The one-dimensional soft-Coulomb model of [H–Li–He–H]³⁺

Four electrons on a continuous line repel by w(r) = 1/√(r² + 1), in atomic units. Fixed nuclei of charges 1, 3, 2 and 1 at x = −5, −1, 2 and 5 attract each with v(x) = −1/√((x + 5)² + 1) − 3/√((x + 1)² + 1) − 2/√((x − 2)² + 1) − 1/√((x − 5)² + 1). E is the lowest singlet, and E′ the second singlet. Nuclear repulsion is not included.

Bounds, including those on v, orbital energies and Onsager's cost, are rounded outwards (lower ones down, upper ones up). Gaps and the percentage recovered come from the printed numbers.

Cutting the line at ±12 with Neumann conditions can only lower E, and v ≥ −0.630 outside. With one, two, three or four electrons out there, their repulsion dropped and the rest bounded as below, the energy is at least −8.330 − 0.630 = −8.960, −6.211 − 2 × 0.630 = −7.471, −3.449 − 3 × 0.630 = −5.339 or −4 × 0.630 = −2.520. So a lower bound for |x| < 12 holds on the whole line, up to −8.960.

At the nuclei, v(−5) = −1 − 3/√17 − 2/√50 − 1/√101 = −2.110, v(−1) = −1/√17 − 3 − 2/√10 − 1/√37 = −4.039, v(2) = −1/√50 − 3/√10 − 2 − 1/√10 = −3.406 and v(5) = −1/√101 − 3/√37 − 2/√10 − 1 = −2.225. Inside the cuts, orbitals 1 to 5 have energies of at least −3.449, −2.955, −2.421, −2.069, −1.857. Dropping w gives E ≥ −2 × 3.449 − 2 × 2.955 = −12.808.

Onsager: w is positive definite, so the four electrons with countercharges 0.3, 1.7, 1.3 and 0.3 at −5, −1, 2 and 5 have energy ≥ 0, self-terms included. In place of their repulsion, v becomes −0.7/√((x + 5)² + 1) − 1.3/√((x + 1)² + 1) − 0.7/√((x − 2)² + 1) − 0.7/√((x − 5)² + 1), at a cost of ½(4 + 0.3² + 1.7² + 1.3² + 0.3²)w(0) + 2.6w(3) + 0.51w(4) + 0.51w(6) + 0.39w(7) + 0.09w(10) ≤ 5.474. The new levels inside the cuts give E ≥ −2 × 1.464 − 2 × 1.175 − 5.474 = −10.752, recovering 70% of w's effect (about 2.94).

A preliminary trial state gives E ≤ −9.86. Bazley's inequality w ≥ P[P(w + c)⁻¹P]⁻¹P − c holds for any projection P and shift c > 0. If P keeps the orbital products with energy under the cutoff −9.86 + 6c, all others stay at or above −9.86, and a finite matrix gives the bound. Projected singly, the pairs in the orbitals (1,1,2,2), even or odd under exchange, would trade means for harmonic means:
pair | number | ⟨w⟩ | 1/⟨1/(w + 0.1)⟩ − 0.1
(1,1) even | 1 | 0.747 | 0.683
(1,2) odd | 3 | 0.476 − 0.074 ≈ 0.402 | 0.365
(1,2) even | 1 | 0.476 + 0.074 ≈ 0.550 | 0.459
(2,2) even | 1 | 0.646 | 0.531
First order is about −12.808 + 0.747 + 3 × 0.402 + 0.550 + 0.646 ≈ −9.659. The cutoff −9.26 keeps 139 singlets and gives −9.882. The best trial state's main configurations in the first eight orbitals have these uncertified weights.
orbitals | energy | in that matrix's lowest state | in the best trial state
(1,1,2,2) | −2 × 3.449 − 2 × 2.955 = −12.808 | 0.7381 | 0.7342
(1,1,2,4) | −2 × 3.449 − 2.955 − 2.069 = −11.922 | 0.1274 | 0.1298
(1,1,2,3) | −2 × 3.449 − 2.955 − 2.421 = −12.274 | 0.0648 | 0.0645
(1,2,2,3) | −3.449 − 2 × 2.955 − 2.421 = −11.780 | 0.0486 | 0.0482
(1,1,2,5) | −2 × 3.449 − 2.955 − 1.857 = −11.710 | 0.0051 | 0.0051
(1,2,2,4) | −3.449 − 2 × 2.955 − 2.069 = −11.428 | 0.0022 | 0.0025
(1,2,3,4) | −3.449 − 2.955 − 2.421 − 2.069 = −10.894 | 0.0022 | 0.0023
all others | – | 0.0116 | 0.0134

Rayleigh–Ritz with walls at ±12 gives upper bounds, and gaps are relative to w's effect, 2.94.
c | cutoff | Neumann states | lower | upper | gap | time
0.1 | −9.26 | 139 | −9.882 | −9.869 | 0.44% | 0.14 s
0.3 | −8.06 | 436 | −9.8748 | −9.8706 | 0.14% | 0.32 s
0.5 | −6.86 | 1131 | −9.8728 | −9.8709 | 0.065% | 1.1 s
With fewer states, Neumann cuts at ±6 give −9.890 inside but only −10.038 outside, and walls there give −9.860. Neumann cuts at ±8 give −9.875 inside and −9.384 outside, and walls there give −9.870. Altogether −9.8728 ≤ E ≤ −9.8709.

The same method encloses the other state.
state | bound without w (inside the cuts) | main orbitals and weight | lower | upper | minus E
second singlet | −12.274 | (1,1,2,5), 51% | −9.5369 | −9.5353 | [0.3340, 0.3375]

Moving the four nuclei gives:
spacings | nuclear repulsion | that plus E | E′ − E
3, 2, 2 | 5.7877 | [−5.4935, −5.4915] | [0.4092, 0.4154]
3.5, 2.5, 2.5 | 4.8293 | [−5.6639, −5.6596] | [0.3608, 0.3691]
4, 3, 3 | 4.13297 | [−5.7399, −5.7379] | [0.3340, 0.3375]
4.5, 3.5, 3.5 | 3.6075 | [−5.7838, −5.7794] | [0.3016, 0.3126]
5.5, 4.5, 4.5 | 2.8712 | [−5.8353, −5.8273] | [0.2340, 0.2496]
The total falls at each step outwards.